A waveguide of width 3 with one bulge

x | 0 | 4 | 5 | 7 | 9 | 12 | 13 | 14 | 16
ceiling | 3 | 2 | 3 | 3 | 2 | 3 | 4 | 4 | 3
floor | 0 | 1 | 0 | 0 | 1 | 0 | −1 | −1 | 0

Two hard walls run straight between these heights, and level beyond them. Bound the eigenvalues λₙ of −∇² below the continuum.

Bounds are rounded outwards (lower ones down, upper ones up). Gaps and percentages come from the printed numbers.

The continuum's edge is π²/9 = 1.096623. A cross-section of width w costs at least V = π²/w², so the lowest level of −f″ + Vf is a lower bound. Trial states f(x) times the local transverse ground state instead see W = V + (π²(a² + ab + b²)/3 + (a − b)²/4)/w², where a and b are the floor's and ceiling's slopes. So every level of −f″ + Wf is an upper bound (Born–Huang).

x | w | a, b | Ww²
0 to 4 | 3 to 1 | 1/4, −1/4 | 49π²/48 + 1/16 = 10.14
4 to 5 | 1 to 3 | −1, 1 | 4π²/3 + 1 = 14.16
5 to 7 | 3 | 0, 0 | π² = 9.870
7 to 9 | 3 to 1 | 1/2, −1/2 | 13π²/12 + 1/4 = 10.94
9 to 12 | 1 to 3 | −1/3, 1/3 | 28π²/27 + 1/9 = 10.35
12 to 13 | 3 to 5 | −1, 1 | 4π²/3 + 1 = 14.16
13 to 14 | 5 | 0, 0 | π² = 9.870
14 to 16 | 5 to 3 | 1/2, −1/2 | 13π²/12 + 1/4 = 10.94

At the energy edge − κ², the solution that decays on the left starts with f′/f = κ. By Sturm, a level lies lower exactly if f has a node or ends with f′/f < −κ. In unit steps, integrate with each step's least V at κ = 0.66, and with its largest W at κ = 0.28. The integration carries unrounded values.

to x | w there | least V | f′/f | largest W | f′/f
1 | 5/2 | 1.097 | 0.660 | 1.622 | 0.637
2 | 2 | 1.579 | 0.908 | 2.534 | 1.166
3 | 3/2 | 2.467 | 1.309 | 4.506 | 1.847
4 | 1 | 4.386 | 1.915 | 10.138 | 3.016
5 | 3 | 1.097 | 0.858 | 14.159 | 3.625
6 | 3 | 1.097 | 0.708 | 1.097 | 0.817
7 | 3 | 1.097 | 0.672 | 1.097 | 0.497
8 | 2 | 1.097 | 0.663 | 2.736 | 1.227
9 | 1 | 2.467 | 1.283 | 10.942 | 3.145
10 | 5/3 | 3.553 | 1.685 | 10.346 | 3.054
11 | 7/3 | 1.813 | 1.130 | 3.725 | 1.682
12 | 3 | 1.097 | 0.760 | 1.900 | 1.024
13 | 5 | 0.395 | 0.254 | 1.573 | 0.800
14 | 5 | 0.395 | −0.030 | 0.395 | 0.002
15 | 4 | 0.395 | −0.334 | 0.684 | −0.375
16 | 3 | 0.617 | −0.572 | 1.216 | −0.292

The first ends above −0.66 with no node, so no level is below 0.6610. The second ends below −0.28, so λ₁ ≤ 1.019. These and finer steps give these levels, where with V only the first is a bound:

step | levels with V | with W
1 | 0.6684 | 1.0169
1/4 | 0.7346 | 0.8687
1/32 | 0.7595 | 0.8355

Cutting off a lead 1.5 widths down with a Robin wall of coefficient κ leaves a tail that costs at least its threshold minus κ². So λₙ is at least the smaller of that and the cut region's n-th level, which finite elements bound by Lehmann–Goerisch. The same functions, with tails that decay at the rate κ, give upper bounds. Binding is the edge minus the upper bound.

n | κ | lower | upper | binding/edge | gap/binding
1 | 0.5306 | 0.814989 | 0.814990 | 25.7% | 0.00036%

Neumann cuts at x = 0 and 16 leave level 2 at or above 1.561, so exactly one level lies below the edge. Of the binding energy of λ₁, in steps of 1/32, V gives 120%, and W gives 93%.